When does the finite-range well r²(1 − r)² first bind in the d wave? Pointwise and averaged bounds

Take H = −∇² − g v(r) (ħ = 1, mass ½) in the continuum in three dimensions, with v(r) = r²(1 − r)² for r < 1 and v = 0 beyond. Bound states with ℓ = 2 appear at g = g₁, g₂, …. Write the radial function at zero energy as r²f, and bound g₁ by iterating from f₀ = 1. Compare the start 1 − 5r²/7, and the case of ℓ = 3.

Bounds are rounded outwards (lower ones down, upper ones up), and Temple's parameter ρ is rounded down. Errors and gaps come from the printed numbers.

Let h = Gf be the bounded solution of −h″ − 6h′/r = v f on r ≤ 1 with h′(1) = −5h(1), which joins on to the radial function 1/r³ outside. G has a positive kernel and eigenvalues 1/gⱼ, so g₁ lies between the extremes of f/Gf for any positive f (Collatz–Wielandt). Put fₙ₊₁ = Gfₙ.

v f₀ = r² − 2r³ + r⁴
f₁ = 1/300 − r⁴/36 + r⁵/25 − r⁶/66
f₀/f₁ has its minimum 1/(1/300) = 300 at r = 0, and has its maximum 1/(1/2475) = 2475 at r = 1.
v f₁ = r²/300 − r³/150 + r⁴/300 − r⁶/36 + 43r⁷/450 − 1217r⁸/9900 + 58r⁹/825 − r¹⁰/66
f₂ = 1421/196020000 − r⁴/10800 + r⁵/7500 − r⁶/19800 + r⁸/3744 − 43r⁹/56700 + 1217r¹⁰/1485000 − 29r¹¹/72600 + r¹²/13464
f₁/f₂ has its minimum (1/300)/(1421/196020000) = 653400/1421 ≈ 459.82 at r = 0, and has its maximum (1/2475)/(1271/2297295000) = 928200/1271 ≈ 730.29 at r = 1. Then f₃ and f₄ are found in the same way, but not written out.

G is symmetric, so aᵢ₊ⱼ = ∫₀¹ r⁶ v fᵢ fⱼ dr depends only on i + j, and each aₖ/aₖ₊₁ is a Rayleigh quotient above g₁.
a₀ = 1/9 − 1/5 + 1/11 = 1/495 ≈ 0.002020202
a₁ = 1/2700 − 1/1500 + 1/3300 − 1/468 + 43/6300 − 1217/148500 + 29/6600 − 1/1122 = 1271/459459000 ≈ 2.766297×10⁻⁶, a₀/a₁ = 928200/1271 ≈ 730.2911
a₂ ≈ 4.4652274×10⁻⁹, a₁/a₂ ≈ 619.5198
a₃ ≈ 7.5082062×10⁻¹², a₂/a₃ ≈ 594.7129
a₄ ≈ 1.2777429×10⁻¹⁴, a₃/a₄ ≈ 587.6148

Temple's inequality needs a number ρ ≤ g₂. Here Tr G = ∫₀¹ r v dr/5 = 1/300 ≈ 0.0033333, so g₁ ≤ a₁/a₂ ≤ 619.6 gives g₂ ≥ 1/(1/300 − 1/619.6) ≥ 581, which is no use, being below g₁. Likewise Tr G² = 83/24502500 ≈ 3.3874×10⁻⁶ gives g₂ ≥ 1130. With ρ = 1130, g₁ ≥ (ρaₖ₊₁ − aₖ)/(ρaₖ₊₂ − aₖ₊₁) if the numerator is positive, and k = 0 gives about 0.00110571/(2.27941×10⁻⁶). The row for fₙ gives the extremes of fₙ₋₁/fₙ, and then Temple's lower and Rayleigh's upper bound from the unrounded moments up to a₂ₙ, each pair with its relative gap.

iterate | least ratio | greatest | gap/g₁ | Temple | Rayleigh | gap/g₁
f₁ | 300 | 2475 | 372% | 485 | 620 | 23%
f₂ | 459 | 731 | 47% | 579.9 | 587.7 | 1.3%
f₃ | 534 | 620 | 15% | 583.90 | 584.68 | 0.13%
f₄ | 565 | 595 | 5.1% | 584.277 | 584.362 | 0.015%

A validated node count gives 584.3223 < g₁ < 584.3224, and g₂ ≈ 1745. Measured from the middle of that interval, the last step divided the least ratio's error by 2.6 and Rayleigh's by 9.0. Knowing g₂ ≥ 1744 would raise Temple's bound at f₂ to 584.00, and cut its error from 0.76% to 0.055%.

Starting instead from f₀ = 1 − 5r²/7:
v f₀ = r² − 2r³ + 2r⁴/7 + 10r⁵/7 − 5r⁶/7
f₁ = 73/29400 − r⁴/36 + r⁵/25 − r⁶/231 − 5r⁷/294 + 5r⁸/728
f₀/f₁ has an interior minimum just above 395 at r ≈ 0.23, and has its maximum (2/7)/(107/450450) = 128700/107 ≈ 1202.8 at r = 1. Then f₂ is found in the same way, but not written out.
a₀ = 1/9 − 1/5 − 3/77 + 5/21 − 45/637 − 25/343 + 5/147 = 1609/2207205 ≈ 0.0007289762
a₁ ≈ 1.14279665×10⁻⁶, a₀/a₁ = 623648400/977677 ≈ 637.8880
a₂ ≈ 1.90758674×10⁻⁹, a₁/a₂ ≈ 599.0798
So a₁/a₂ gives g₁ ≤ 600, an error of 2.7% instead of 6.1%, and f₁/f₂ lies between 497 and 672, a gap of 30% instead of 47%.

For ℓ = 3, the radial function is r³f, −h″ − 8h′/r = v f with h′(1) = −7h(1), and aᵢ₊ⱼ = ∫₀¹ r⁸ v fᵢ fⱼ dr. From f₀ = 1:
v f₀ = r² − 2r³ + r⁴
f₁ = 1/420 − r⁴/44 + r⁵/30 − r⁶/78
f₀/f₁ has its minimum 1/(1/420) = 420 at r = 0, and has its maximum 1/(1/6006) = 6006 at r = 1.
v f₁ = r²/420 − r³/210 + r⁴/420 − r⁶/44 + 13r⁷/165 − 877r⁸/8580 + 23r⁹/390 − r¹⁰/78
f₂ = 529/151351200 − r⁴/18480 + r⁵/12600 − r⁶/32760 + r⁸/5280 − 13r⁹/23760 + 877r¹⁰/1458600 − 23r¹¹/77220 + r¹²/17784
f₁/f₂ has its minimum (1/420)/(529/151351200) = 360360/529 ≈ 681.21 at r = 0, and has its maximum (1/6006)/(587/4888643760) = 813960/587 ≈ 1386.6 at r = 1.
a₀ = 1/11 − 1/6 + 1/13 = 1/858 ≈ 0.001165501
a₁ = 1/4620 − 1/2520 + 1/5460 − 1/660 + 13/2640 − 877/145860 + 23/7020 − 1/1482 = 587/698377680 ≈ 8.405194×10⁻⁷, a₀/a₁ = 813960/587 ≈ 1386.644
a₂ ≈ 7.709534×10⁻¹⁰, a₁/a₂ = 405435030/371879 ≈ 1090.234
a₃ ≈ 7.590693×10⁻¹³, a₂/a₃ ≈ 1015.656
a₄ ≈ 7.661615×10⁻¹⁶, a₃/a₄ ≈ 990.7432
Tr G² = 1/756756 ≈ 1.3214×10⁻⁶ and g₁ ≤ a₁/a₂ ≤ 1090.3 allow ρ = 1443. Temple's quotient at f₂ is about (3.24384×10⁻¹⁰)/(3.46502×10⁻¹³), so the moments give 936 ≤ g₁ ≤ 991, while f₁/f₂ lies between 681 and 1387. These gaps are 5.6% and 72% of the node count's g₁ ≈ 975.4.